Bounds on BH₃⁶⁺ (tall pyramid, R = 1.25 bohr) carried over from other molecules

Two electrons move in the continuum around fixed nuclei: H(1), H(2) and H(3) form an equilateral triangle of side R, and B is 3R/2 from each of them, where R = 1.25. In atomic units Ĥ = h₁ + h₂ + 1/r₁₂, with h = −∇²/2 − 5/r_B − 1/r_H(1) − 1/r_H(2) − 1/r_H(3). Energies omit the nuclear repulsion, 3·1/1.25 + 3·5/1.875 = 10.4. The point group is C3v, with B at (0, 0, 0.65), H(1) at (0.72, 0, −1.08), H(2) at (−0.36, 0.63, −1.08) and H(3) at (−0.36, −0.63, −1.08). How well do certified results for other charges and sizes bound the energy E of its lowest singlet and triplet, with no new integral?

Bounds are rounded outwards (lower ones down, upper ones up), with L/κ and its weighted sum rounded down. Percentages come from the printed numbers.

Let another molecule have the certified lower bound L, and fit on some of these centres when enlarged κ times. Scaling gives κT − ΣZ/r + 1/r₁₂ ≥ L/κ with its charges Z, where T is the kinetic energy. Averaging over equivalent placings shares those charges out. From a library of solved molecules of comparable charge and size, a linear program picks some, with weights w that use no more repulsion than Ĥ has (Σw ≤ 1), and leave a share t = 1 − Σwκ ≥ 0 of T. If charges totalling z are missing once w is rounded down, they and tT are bounded like a hydrogenic atom, which costs z²/t for singlets and 5z²/(8t) for triplets. Then E is at least Σ wL/κ less that cost. Each row names a molecule, its charges and the centres that it is put on, and κ is the first two centres' distance here over that in the molecule (rounded up if irrational). The linear program is run with molecules of up to two, three and then four centres, and a run is left out if it closes under a tenth of the remaining gap to the direct upper bound below.

singlets of diatomics | L | κ | Z at B | Z at H(1) | L/κ | w
BeLi⁵⁺ (4, 3) on B, H(1) | −16.063 | 1.875/2.5 = 0.75 | 4 | 1 | −21.418 | 0.5
CLi⁷⁺ (6, 3) on B, H(1) | −36.416 | 1.875/1.5 = 1.25 | 6 | 1 | −29.133 | 0.5
weighted sum |  | 1 | 5 | 1 | −25.2755 | 1

No charge is missing, so E ≥ −25.2755. From above, the library's best singlet trial function for this shape, that of BeH₃⁵⁺ (4, 1, 1, 1) on B, H(1), H(2), H(3), with κ = 1, has T ≤ 13.593, 1/r₁₂ ≤ 2.182 and Σ1/r ≥ 7.351 at B and 1.080 at H(1)/H(2)/H(3), so E ≤ 13.593 + (2.182 − 5·7.351 − 3·1.080) ≤ −24.220.

triplets of diatomics | L | κ | Z at B | Z at H(1) | L/κ | w
LiHe³⁺ (3, 2) on B, H(1) | −7.841 | 1.875/3 = 0.625 | 3 | 2/3 | −12.546 | 4/7
NB¹⁰⁺ (7, 5) on B, H(1) | −45.865 | 1.875/1.25 = 1.5 | 7 | 5/3 | −30.577 | 1/7
OBe¹⁰⁺ (8, 4) on B, H(1) | −49.039 | 1.875/1.25 = 1.5 | 8 | 4/3 | −32.693 | 2/7
weighted sum |  | 1 | 5 | 1 | −20.8782 | 1

No charge is missing, so E ≥ −20.8782.

triplets of up to four centres | L | κ | Z at B | Z at H(1) | L/κ | w
BeHe⁴⁺ (4, 2) on B, H(1) | −11.689 | 1.875/3 = 0.625 | 4 | 2/3 | −18.703 | 4/13
OBe¹⁰⁺ (8, 4) on B, H(1) | −49.039 | 1.875/1.25 = 1.5 | 8 | 4/3 | −32.693 | 4/13
LiH₃⁴⁺ (3, 1, 1, 1) on B, H(1), H(2), H(3) | −8.807 | 1.875/2.25 = 5/6 | 3 | 1 | −10.569 | 3/13
BeH₃⁵⁺ (4, 1, 1, 1) on B, H(1), H(2), H(3) | −13.587 | 1.875/1.875 = 1 | 4 | 1 | −13.587 | 2/13
weighted sum |  | 1 | 5 | 1 | −20.3435 | 1

No charge is missing, so E ≥ −20.3435. From above, the library's best triplet trial function for this shape, that of BeH₃⁵⁺ (4, 1, 1, 1) on B, H(1), H(2), H(3), with κ = 1, has T ≤ 9.438, 1/r₁₂ ≤ 0.645 and Σ1/r ≥ 4.692 at B and 1.633 at H(1)/H(2)/H(3), so E ≤ 9.438 + (0.645 − 5·4.692 − 3·1.633) ≤ −18.276.

Solving this system directly shows the losses. In brackets is each bound's distance from the direct upper bound, relative to the ionization energy (the ion's ground energy, from a separate trial function, less this level's upper bound: −14.102 + 25.237 = 11.135 for ¹A₁, −14.102 + 18.834 = 4.732 for ³A₁):

spin | direct enclosure | direct, without electron repulsion | carried lower bounds | carried upper bound
singlet | [−25.2374809, −25.2374680] | −28.236 (27%) | −25.2755 (0.34%) | −24.220 (9.1%)
triplet | [−18.835518, −18.834918] | −19.667 (18%) | −20.8782 (43%), −20.3435 (32%) | −18.276 (12%)

The carried bounds alone put the triplet at least 3.8765 above the singlet.